Li₃He¹⁰⁺ as a triangle with a tail, lowest π state: a lower bound from the local energy, built term by term

An electron moves around these fixed nuclei, with positions (x, y, z) in bohr:
  1: charge 2 at (0.78, 0, 0)
  2: charge 3 at (−2.34, 1.8, 0)
  3: charge 3 at (−2.34, −1.8, 0)
  4: charge 3 at (4.46, 0, 0)
E is the lowest level that is odd in z. In atomic units, without the constant repulsion between the nuclei, H = −∇²/2 + V, where V is the sum over the nuclei of −(charge)/(distance from the nucleus). The lowest such state is χ = z times a positive function, as it has no nodes beyond those that its symmetry forces. Since ∇²χ = 0, ∇²(χf) = χΔf, where Δf = ∇²f + 2∇χ·∇f/χ.
A variational calculation with many Gaussians gives E ≈ −3.063 (computed). The task is to prove a lower bound without a basis set.

Terms that are alike share a coefficient, and are written as sums:
  Σ is over all the nuclei
  Σ_A is over nucleus 1
  Σ_B is over nuclei 2 and 3
  Σ_C is over nucleus 4
  Σ_K is over the pairs (1, 2) and (1, 3), 3.6 apart
  Σ_L is over the pair (2, 3), 3.6 apart
  Σ_M is over the pair (1, 4), 3.7 apart
  Σ_T is over the triple (1, 2, 3)
Inside a sum, a, b and d are the electron's distances from the first, second and third nucleus. So |∇a| = 1 and Δa = 4/a, and c = ∇a·∇b is the cosine of the angle between the directions to the two nuclei. Also r² = x² + y² + z².

The local energy of φ = χ exp(−S) is
  W = Hφ/φ = V + ΔS/2 − |∇S|²/2.
For any state ψ of this symmetry, integration by parts gives ⟨ψ|H − W|ψ⟩ = ∫|∇ψ − ψ∇φ/φ|²/2 ≥ 0, so E ≥ inf W (Barta's inequality). Here S must be finite inside the region. It may have cusps, but no kink across a surface, which would add a delta function to W. W is concave in the coefficients of S, so optimizing them is a convex problem with one constraint for each configuration, and only a few constraints are active. Adding a multiple of f to S changes W at the rate Δf/2 − ∇S·∇f. It can raise the best bound by at most its coefficient times the sum of these rates, weighted by the active constraints' Lagrange multipliers. Limits are for ε → 0⁺. Where W diverges, the constraint is that its leading coefficient is not negative, and the rates are those of that coefficient. The rates use the printed coefficients. Multipliers and optimized values are only computed. The multipliers add up to 1, apart from those where W diverges, and negligible ones are left out. “Proved” means that W ≥ the bound was verified for all configurations by interval arithmetic on boxes, with 1/r as a coordinate far away, and with each pole bounded through its coefficient. Proved bounds are rounded down, and the gaps and their percentages come from the bounds and E as printed.

Start with S = α Σ_A(a) + β Σ_B(a) + γ Σ_C(a), a product of orbitals on all the nuclei. W's poles at the nuclei must not be negative, so α ≥ 1, β ≥ 3/2 and γ ≥ 3/2. But far away all the ∇a are parallel, so |∇S|² tends to at least 121/4, and the best bound is only −121/8. S needs each cusp only near its own nucleus.

Each new term comes from a scan of simple ones, with additive constants sized from the variational calculation. Every candidate in turn is added, with all the coefficients roughly optimized, and one is picked by how close its bound comes to the computed E, with a penalty for a long formula. The other candidates shown are sampled afterwards, favouring those that gain, but leaving out any that beat it or nearly tie. Pairs of the candidates shown are tried too, though some may be skipped. A pair is kept only if it looks clearly better than those tried that include the term picked and have no tiny coefficient. The search also tries dropping a term that it added earlier, or changing any additive constant in it. These tries are reported only when they are adopted.

Round 1. About 300 candidates are tried for a term δf, including these:
  f = Σ_T(abd/(a + b + d)³).
  f = ln(Σ(exp(−0.8a))), for which, with m for the sum, ∇m = Σ((−0.8 exp(−0.8a))∇a), Δm = Σ((0.64 − 3.2/a) exp(−0.8a)) and Δf = Δm/m − |∇m|²/m².
  f = Σ_K(ln(5 + (a − b)²)), Δf = Σ_K(8(a − b)/(a(5 + (a − b)²)) − 8(a − b)/(b(5 + (a − b)²)) + 4(1 − c)/(5 + (a − b)²) + 8(a − b)²(c − 1)/(5 + (a − b)²)²).
  f = Σ_C(ln(5 + a)), Δf = Σ_C(4/(a(5 + a)) − 1/(5 + a)²).
  f = x/(2 + r²)², Δf = 24r²x/(2 + r²)⁴ − 28x/(2 + r²)³.
  f = ln(2 Σ_A(exp(−3a)) + Σ_B(exp(−3a)) + Σ_C(exp(−3a))).
  f = Σ_M(ln(0.5 + ab)), Δf = Σ_M(4a/(b(0.5 + ab)) + 4b/(a(0.5 + ab)) + 2c/(0.5 + ab) − a²/(0.5 + ab)² − b²/(0.5 + ab)² − 2abc/(0.5 + ab)²).
With all the coefficients optimized again:
  f | best δ | bound
  Σ_T(abd/(a + b + d)³) | 65 | −4.36
  ln(Σ(exp(−0.8a))) | −1.9 | −3.16
  Σ_K(ln(5 + (a − b)²)) | −1.6 | −5.03
  Σ_C(ln(5 + a)) | 0.89 | −14.63
  x/(2 + r²)² | no gain (meaning under about 1% of what is left to gain)
  ln(2 Σ_A(exp(−3a)) + Σ_B(exp(−3a)) + Σ_C(exp(−3a))) | −0.36 | −3.89
  Σ_M(ln(0.5 + ab)) | 2.5 | −5.78
Keep ln(Σ(exp(−0.8a))), so that S = α Σ_A(a) + β Σ_B(a) + γ Σ_C(a) + δ ln(Σ(exp(−0.8a))).
With δ = −1.87, γ = 0.2, β = 0.25 and α = −0.14, E ≥ −3.163 is proved, which leaves a gap of 0.10 to the computed E.
At the optimum, the active constraints are:
  (1) (−1.38, 0, 1.36), 2.5 from nuclei 2 and 3: multiplier 0.74
  (2) (−2.3, 2.68, 0.01), 0.88 from nucleus 2: multiplier 0.26

Round 2. About 300 candidates are tried for a term ηf, including these:
  f = Σ_K(ln(5 + (a − b)²)).
  f = x²/(0.5 + r²)², Δf = 2/(0.5 + r²)² − 36x²/(0.5 + r²)³ + 24r²x²/(0.5 + r²)⁴.
  f = Σ_A(a²/(5 + a)), Δf = Σ_A(10/(5 + a) − 8a/(5 + a)² + 2a²/(5 + a)³).
  f = 1/Σ(1/(3 + a)), for which, with m for the sum, ∇m = Σ((−1/(3 + a)²)∇a), Δm = Σ(2/(3 + a)³ − 4/(a(3 + a)²)) and Δf = 2|∇m|²/m³ − Δm/m².
  f = Σ_M(ab/(5 + a + b)), Δf = Σ_M(4a/(b(5 + a + b)) + 4b/(a(5 + a + b)) + 2c/(5 + a + b) − 2a(3 + c)/(5 + a + b)² − 2b(3 + c)/(5 + a + b)² + 4ab(1 + c)/(5 + a + b)³).
With all the coefficients optimized again:
  f | rates at (1), (2) | weighted sum | best η | bound
  Σ_K(ln(5 + (a − b)²)) | 0.83, −0.49 | 0.49 | 0.086 | −3.124
  x²/(0.5 + r²)² | 0.016, 0.040 | 0.022 | no gain
  Σ_A(a²/(5 + a)) | 0.225, −0.559 | 0.021 | 0.56 | −3.151
  1/Σ(1/(3 + a)) | 0.0245, −0.0815 | −0.0031 | no gain
  Σ_M(ab/(5 + a + b)) | 0.129, −0.354 | 0.0034 | 1.1 | −3.157
Keep Σ_K(ln(5 + (a − b)²)), so that S = α Σ_A(a) + β Σ_B(a) + γ Σ_C(a) + δ ln(Σ(exp(−0.8a))) + η Σ_K(ln(5 + (a − b)²)).
With η = 0.09, δ = −1.97, γ = 0.24, β = 0.21 and α = −0.2, E ≥ −3.125 is proved, which leaves a gap of 0.062.
At the optimum, the active constraints are:
  (1) (−1.9, 0, 1.4), 2.3 from nuclei 2 and 3: multiplier 0.46
  (2) (−1.2, 2.1, 0), 1.2 from nucleus 2: multiplier 0.34
  (3) (−3.4, 2.1, 0), 1.1 from nucleus 2: multiplier 0.2

Round 3. About 300 candidates are tried for a term ζf, including these:
  f = y²/(5 + r²), Δf = 2/(5 + r²) − 18y²/(5 + r²)² + 8r²y²/(5 + r²)³.
  f = Σ_B(ln(2 + a)), Δf = Σ_B(4/(a(2 + a)) − 1/(2 + a)²).
  f = ln(Σ_A(exp(−1.5a)) + 0.2 Σ_B(exp(−1.5a)) + Σ_C(exp(−1.5a))).
  f = (x³ − 3xy²)/(5 + r²)³, Δf = −66x³/(5 + r²)⁴ + 198xy²/(5 + r²)⁴ + 48r²x³/(5 + r²)⁵ − 144r²xy²/(5 + r²)⁵.
  f = Σ_T(ln(a² + b² + d²)).
  f = Σ_L((a − b)²/(a + b)²), Δf = Σ_L(8(a − b)/(a(a + b)²) − 8(a − b)/(b(a + b)²) + 4(1 − c)/(a + b)² − 8(a − b)²/(a(a + b)³) − 8(a − b)²/(b(a + b)³) + 12(1 + c)(a − b)²/(a + b)⁴).
With all the coefficients optimized again:
  f | rates at (1), (2), (3) | weighted sum | best ζ | bound
  y²/(5 + r²) | 0.095, −0.45, −0.014 | −0.11 | −0.22 | −3.109
  Σ_B(ln(2 + a)) | 0.049, −0.020, −0.20 | −0.024 | −0.50 | −3.114
  ln(Σ_A(exp(−1.5a)) + 0.2 Σ_B(exp(−1.5a)) + Σ_C(exp(−1.5a))) | 0.48, −0.15, 0.17 | 0.20 | 0.052 | −3.119
  (x³ − 3xy²)/(5 + r²)³ | 0.0065, −0.020, 0.0014 | −0.0035 | −0.64 | −3.123
  Σ_T(ln(a² + b² + d²)) | 0.16, 0.028, −0.52 | −0.021 | no gain
  Σ_L((a − b)²/(a + b)²) | 0.11, −0.071, 0.11 | 0.048 | 0.10 | −3.121
Keep y²/(5 + r²), so that S = α Σ_A(a) + β Σ_B(a) + γ Σ_C(a) + δ ln(Σ(exp(−0.8a))) + η Σ_K(ln(5 + (a − b)²)) + ζy²/(5 + r²).
With ζ = −0.22, η = 0.13, δ = −1.9, γ = 0.15, β = 0.238 and α = −0.135, E ≥ −3.111 is proved, which leaves a gap of 0.048.
At the optimum, the active constraints are:
  (1) (−1.51, 1.46, 1.21), 1.5 from nucleus 2: multiplier 0.51
  (2) (−2.3, 0, 1.5), 2.3 from nuclei 2 and 3: multiplier 0.33
  (3) (−3.1, 2.1, 0), 0.82 from nucleus 2: multiplier 0.12
  (4) (1.5, 0, 0), 0.72 from nucleus 1: multiplier 0.04

Round 4. About 290 candidates are tried for a term κf, including these:
  f = Σ_B(ln(5 + a)), Δf = Σ_B(4/(a(5 + a)) − 1/(5 + a)²).
  f = Σ_C(ln(0.5 + a²)), Δf = Σ_C(10/(0.5 + a²) − 4a²/(0.5 + a²)²).
  f = Σ_L(ln(a + b)), Δf = Σ_L(4/(a(a + b)) + 4/(b(a + b)) − 2(1 + c)/(a + b)²).
  f = ln(Σ_A(exp(−3a)) + 0.03 Σ_B(exp(−3a)) + Σ_C(exp(−3a))).
  f = ln(Σ_A(exp(−1.5a)) + Σ_B(exp(−1.5a)) + 30 Σ_C(exp(−1.5a))).
  f = x/(5 + r²), Δf = 8r²x/(5 + r²)³ − 14x/(5 + r²)².
With all the coefficients optimized again:
  f | rates at (1), (2), (3), (4) | weighted sum | best κ | bound
  Σ_B(ln(5 + a)) | −0.015, 0.011, 0.0036, −0.15 | −0.0096 | −1.1 | −3.100
  Σ_C(ln(0.5 + a²)) | 0.11, −0.10, −0.41, 1.1 | 0.018 | 0.12 | −3.108
  Σ_L(ln(a + b)) | −0.050, 0.0089, −0.087, −0.18 | −0.040 | −0.38 | −3.095
  ln(Σ_A(exp(−3a)) + 0.03 Σ_B(exp(−3a)) + Σ_C(exp(−3a))) | 1.6, 2.6, −1.8, −4.6 | 1.3 | 0.0036 | −3.106
  ln(Σ_A(exp(−1.5a)) + Σ_B(exp(−1.5a)) + 30 Σ_C(exp(−1.5a))) | 0.078, 0.58, −0.84, −1.5 | 0.070 | 0.011 | −3.108
  x/(5 + r²) | −0.0081, 0.020, 0.0019, −0.23 | −0.0065 | −0.63 | −3.106
Keep Σ_L(ln(a + b)), so that S = α Σ_A(a) + β Σ_B(a) + γ Σ_C(a) + δ ln(Σ(exp(−0.8a))) + η Σ_K(ln(5 + (a − b)²)) + ζy²/(5 + r²) + κ Σ_L(ln(a + b)).
With κ = −0.38, ζ = −0.16, η = 0.11, δ = −1.892, γ = 0.19, β = 0.3237 and α = −0.169, E ≥ −3.097 is proved, which leaves a gap of 0.034.
At the optimum, the active constraints are:
  (1) (−1.44, 1.6, 1.28), 1.6 from nucleus 2: multiplier 0.42
  (2) (−2.13, 0, 1.09), 2.1 from nuclei 2 and 3: multiplier 0.36
  (3) (−3.4, 2.2, 0), 1.1 from nucleus 2: multiplier 0.13
  (4) (1.4, 0, 0), 0.62 from nucleus 1: multiplier 0.04
  (5) (5.8, 0, 0), 1.3 from nucleus 4: multiplier 0.03
  (6) (−2.1, 0, 0), 1.8 from nuclei 2 and 3: multiplier 0.02

Round 5. About 290 candidates are tried for a term νf, including these:
  f = Σ_L((a − b)²/(a + b)²).
  f = Σ_T(abd/(a + b + d)²).
  f = Σ_L((a − b)⁴), Δf = Σ_L(16(a − b)³/a − 16(a − b)³/b + 24(1 − c)(a − b)²).
  f = Σ_L(ln(a² + b²)), Δf = Σ_L(20/(a² + b²) − 4a²/(a² + b²)² − 4b²/(a² + b²)² − 8abc/(a² + b²)²).
With all the coefficients optimized again:
  f | rates at (1), (2), (3), (4), (5), (6) | weighted sum | best ν | bound
  Σ_L((a − b)²/(a + b)²) | 0.058, 0.16, 0.11, 0.011, 0.00067, 0.30 | 0.10 | 0.035 | −3.092
  Σ_T(abd/(a + b + d)²) | −0.031, −0.00094, −0.055, 0.32, −0.21, 0.049 | −0.013 | −0.25 | −3.094
  Σ_L((a − b)⁴) | 24, 0, −28, 0, 0, 0 | 6.4 | no gain
  Σ_L(ln(a² + b²)) | −0.18, 0.56, −0.41, −0.36, −0.45, 1.5 | 0.075 | 0.072 | −3.091
Keep Σ_L(ln(a² + b²)), so that S = α Σ_A(a) + β Σ_B(a) + γ Σ_C(a) + δ ln(Σ(exp(−0.8a))) + η Σ_K(ln(5 + (a − b)²)) + ζy²/(5 + r²) + κ Σ_L(ln(a + b)) + ν Σ_L(ln(a² + b²)).
With ν = 0.07, κ = −0.56, ζ = −0.17, η = 0.12, δ = −1.922, γ = 0.205, β = 0.326 and α = −0.189, E ≥ −3.092 is proved, which leaves a gap of 0.029.
At the optimum, the active constraints are:
  (1) (−1.4, 1.45, 1), 1.4 from nucleus 2: multiplier 0.44
  (2) (−2.33, 0, 1.48), 2.3 from nuclei 2 and 3: multiplier 0.39
  (3) (−3.7, 1.8, 0), 1.4 from nucleus 2: multiplier 0.09
  (4) (6, 0, 0), 1.5 from nucleus 4: multiplier 0.06
  (5) (1.4, 0, 0), 0.62 from nucleus 1: multiplier 0.02
  (6) (ε − 2.34, 1.8, 0), on nucleus 2: εW → 2β − 1.43δ − 0.802η + 0.556κ − 3 (to three digits), multiplier 0.047

Round 6. About 290 candidates are tried for a term τf, including these:
  f = ln(Σ_A(exp(−1.2a)) + Σ_B(exp(−1.2a)) + 30 Σ_C(exp(−1.2a))).
  f = Σ_K(ln(2 + (a − b)²)), Δf = Σ_K(8(a − b)/(a(2 + (a − b)²)) − 8(a − b)/(b(2 + (a − b)²)) + 4(1 − c)/(2 + (a − b)²) + 8(a − b)²(c − 1)/(2 + (a − b)²)²).
  f = Σ_K(ln(a + b)), Δf = Σ_K(4/(a(a + b)) + 4/(b(a + b)) − 2(1 + c)/(a + b)²).
  f = x/(2 + r²)².
  f = Σ_K(ln(0.5 + (a − b)²)), Δf = Σ_K(8(a − b)/(a(0.5 + (a − b)²)) − 8(a − b)/(b(0.5 + (a − b)²)) + 4(1 − c)/(0.5 + (a − b)²) + 8(a − b)²(c − 1)/(0.5 + (a − b)²)²).
With all the coefficients optimized again:
  f | rates at (1), (2), (3), (4), (5), (6) | weighted sum | best τ | bound
  ln(Σ_A(exp(−1.2a)) + Σ_B(exp(−1.2a)) + 30 Σ_C(exp(−1.2a))) | −0.069, 0.38, 0.46, 1.0, −1.6, −2.3 | 0.079 | 0.079 | −3.0873
  Σ_K(ln(2 + (a − b)²)) | 0.088, −0.28, −1.1, −0.11, −2.6, −0.96 | −0.27 | −0.022 | −3.0859
  Σ_K(ln(a + b)) | 0.25, −0.11, −0.56, −0.55, 0.38, 0.56 | 0.018 | 0.037 | −3.0902
  x/(2 + r²)² | 0.00042, −0.011, −0.0091, 0.0038, −0.10, 0 | −0.0067 | −0.046 | −3.0902
  Σ_K(ln(0.5 + (a − b)²)) | −1.4, −1.6, −2.0, −0.12, −2.9, −1.1 | −1.5 | −0.0025 | −3.0874
Keep Σ_K(ln(2 + (a − b)²)), so that S = α Σ_A(a) + β Σ_B(a) + γ Σ_C(a) + δ ln(Σ(exp(−0.8a))) + η Σ_K(ln(5 + (a − b)²)) + ζy²/(5 + r²) + κ Σ_L(ln(a + b)) + ν Σ_L(ln(a² + b²)) + τ Σ_K(ln(2 + (a − b)²)).
With τ = −0.02, ν = 0.08, κ = −0.6, ζ = −0.15, η = 0.166, δ = −1.961, γ = 0.19, β = 0.318 and α = −0.183, E ≥ −3.087 is proved, which leaves a gap of 0.024.

In all, S = −0.183 Σ_A(a) + 0.318 Σ_B(a) + 0.19 Σ_C(a) − 1.961 ln(Σ(exp(−0.8a))) + 0.166 Σ_K(ln(5 + (a − b)²)) − 0.15y²/(5 + r²) − 0.6 Σ_L(ln(a + b)) + 0.08 Σ_L(ln(a² + b²)) − 0.02 Σ_K(ln(2 + (a − b)²))
gives E ≥ −3.087. The gap is 0.78% of the binding energy, −E.